Anticommutation bounds for the Kitaev model in a field on a 16-site fragment of the honeycomb lattice

With Pauli matrices X, Y, Z on 16 sites, H is the sum of
−XᵢXⱼ on i–j = 2–3, 4–5, 8–9, 10–11, 12–16
−YᵢYⱼ on i–j = 1–2, 3–6, 4–7, 5–8, 9–12, 10–14, 11–15
−ZᵢZⱼ on i–j = 2–5, 6–9, 7–10, 8–11, 12–13, 15–16
−Zᵢ on every site
Bound its lowest eigenvalue E₀.

Bounds, including those on the stars' eigenvalues, are rounded outwards (lower ones down, upper ones up). Percentages come from the printed bounds.

The 34 terms alone give E₀ ≥ −34×1 = −34. If strings P anticommute in pairs, (Σ cP)² = Σ c². Split H into such groups, and add up their minima:
  −X₂X₃ − Y₁Y₂ − Z₂ ≥ −√3
  −X₄X₅ − Y₄Y₇ − Z₄ ≥ −√3
  −X₈X₉ − Y₅Y₈ − Z₈ ≥ −√3
  −X₁₀X₁₁ − Y₁₁Y₁₅ − Z₁₁ ≥ −√3
  −X₁₂X₁₆ − Y₉Y₁₂ − Z₁₂ ≥ −√3
  −Y₃Y₆ − Z₆ ≥ −√2
  −Y₁₀Y₁₄ − Z₁₄ ≥ −√2
  the 15 terms left, one by one, ≥ −15
So E₀ ≥ −5×√3 − 2×√2 − 15×1 ≥ −26.489.

Halving some terms between two groups does better:
  −0.5X₂X₃ − 0.5Y₁Y₂ − Z₂ ≥ −√1.5
  −0.5X₂X₃ − 0.5Y₃Y₆ − Z₃ ≥ −√1.5
  −0.5X₄X₅ − 0.5Y₄Y₇ − Z₄ ≥ −√1.5
  −0.5X₄X₅ − 0.5Y₅Y₈ − Z₂Z₅ ≥ −√1.5
  −0.5X₈X₉ − 0.5Y₅Y₈ − Z₈Z₁₁ ≥ −√1.5
  −0.5X₈X₉ − 0.5Y₉Y₁₂ − Z₆Z₉ ≥ −√1.5
  −0.5X₁₀X₁₁ − 0.5Y₁₀Y₁₄ − Z₁₀ ≥ −√1.5
  −0.5X₁₀X₁₁ − 0.5Y₁₁Y₁₅ − Z₁₁ ≥ −√1.5
  −0.5X₁₂X₁₆ − 0.5Y₉Y₁₂ − Z₁₂Z₁₃ ≥ −√1.5
  −0.5X₁₂X₁₆ − Z₁₆ ≥ −√1.25
  −0.5Y₁Y₂ − Z₁ ≥ −√1.25
  −0.5Y₃Y₆ − Z₆ ≥ −√1.25
  −0.5Y₄Y₇ − Z₇Z₁₀ ≥ −√1.25
  −0.5Y₁₀Y₁₄ − Z₁₄ ≥ −√1.25
  −0.5Y₁₁Y₁₅ − Z₁₅Z₁₆ ≥ −√1.25
  the 7 terms left, one by one, ≥ −7
So E₀ ≥ −9×√1.5 − 6×√1.25 − 7×1 ≥ −24.731.

Or split H into stars, each with the field on a site and half of each of its bonds. Their lowest eigenvalues are at least −1.119 for {1,14}, −1.659 for {2,5,8…12}, −1.225 for {3,4}, −1.582 for {6,7,15,16} and −1.5 for {13}, so E₀ ≥ −24.129.

From above, take a stabilizer state with Z₁ = Z₂ = Z₃ = Z₄ = Z₅ = Z₆ = Z₇ = Z₈ = Z₉ = Z₁₀ = Z₁₁ = Z₁₂ = Z₁₃ = Z₁₄ = Z₁₅ = Z₁₆ = +1. Then Z₂Z₅ = Z₂·Z₅ = +1, Z₆Z₉ = Z₆·Z₉ = +1, Z₇Z₁₀ = Z₇·Z₁₀ = +1, Z₈Z₁₁ = Z₈·Z₁₁ = +1, Z₁₂Z₁₃ = Z₁₂·Z₁₃ = +1 and Z₁₅Z₁₆ = Z₁₅·Z₁₆ = +1. The other 12 terms average 0, as each anticommutes with one of these (X₂X₃ with Z₂, X₄X₅ with Z₄, X₈X₉ with Z₈, X₁₀X₁₁ with Z₁₀, X₁₂X₁₆ with Z₁₂, Y₁Y₂ with Z₁, Y₃Y₆ with Z₃, Y₄Y₇ with Z₄, …). So E₀ ≤ −22×1 = −22.

A Lanczos vector on 65,536 states certifies E₀ ≤ −23.68964. Relative to that upper bound, the groups are 4.4% off, the stars 1.9% and the stabilizer state 7.1%. A moment bound minimizes ⟨H⟩ requiring only ⟨O†O⟩ ≥ 0, for O in the span of 1 and:
  the 48 single Paulis (202 moments after symmetry): E₀ ≥ −24.740, 4.4% off
  the 34 terms, knowing only which anticommute (Lovász): E₀ ≥ −24.026, 1.4% off
  the terms, with their true products (526 moments): E₀ ≥ −23.785, 0.40% off
  + all strings on a site or bond (2159 moments, 3 s): E₀ ≥ −23.6927, 0.013% off
  + products of touching terms (2882 moments, 6 s): E₀ ≥ −23.69014, 0.0021% off

Uncertified means of each type of term:
term | Lovász | last relaxation | a ground state
XX | 0.310 | 0.261 | 0.261
YY | 0.328 | 0.279 | 0.279
ZZ | 0.917 | 0.897 | 0.897
Z | 0.917 | 0.940 | 0.940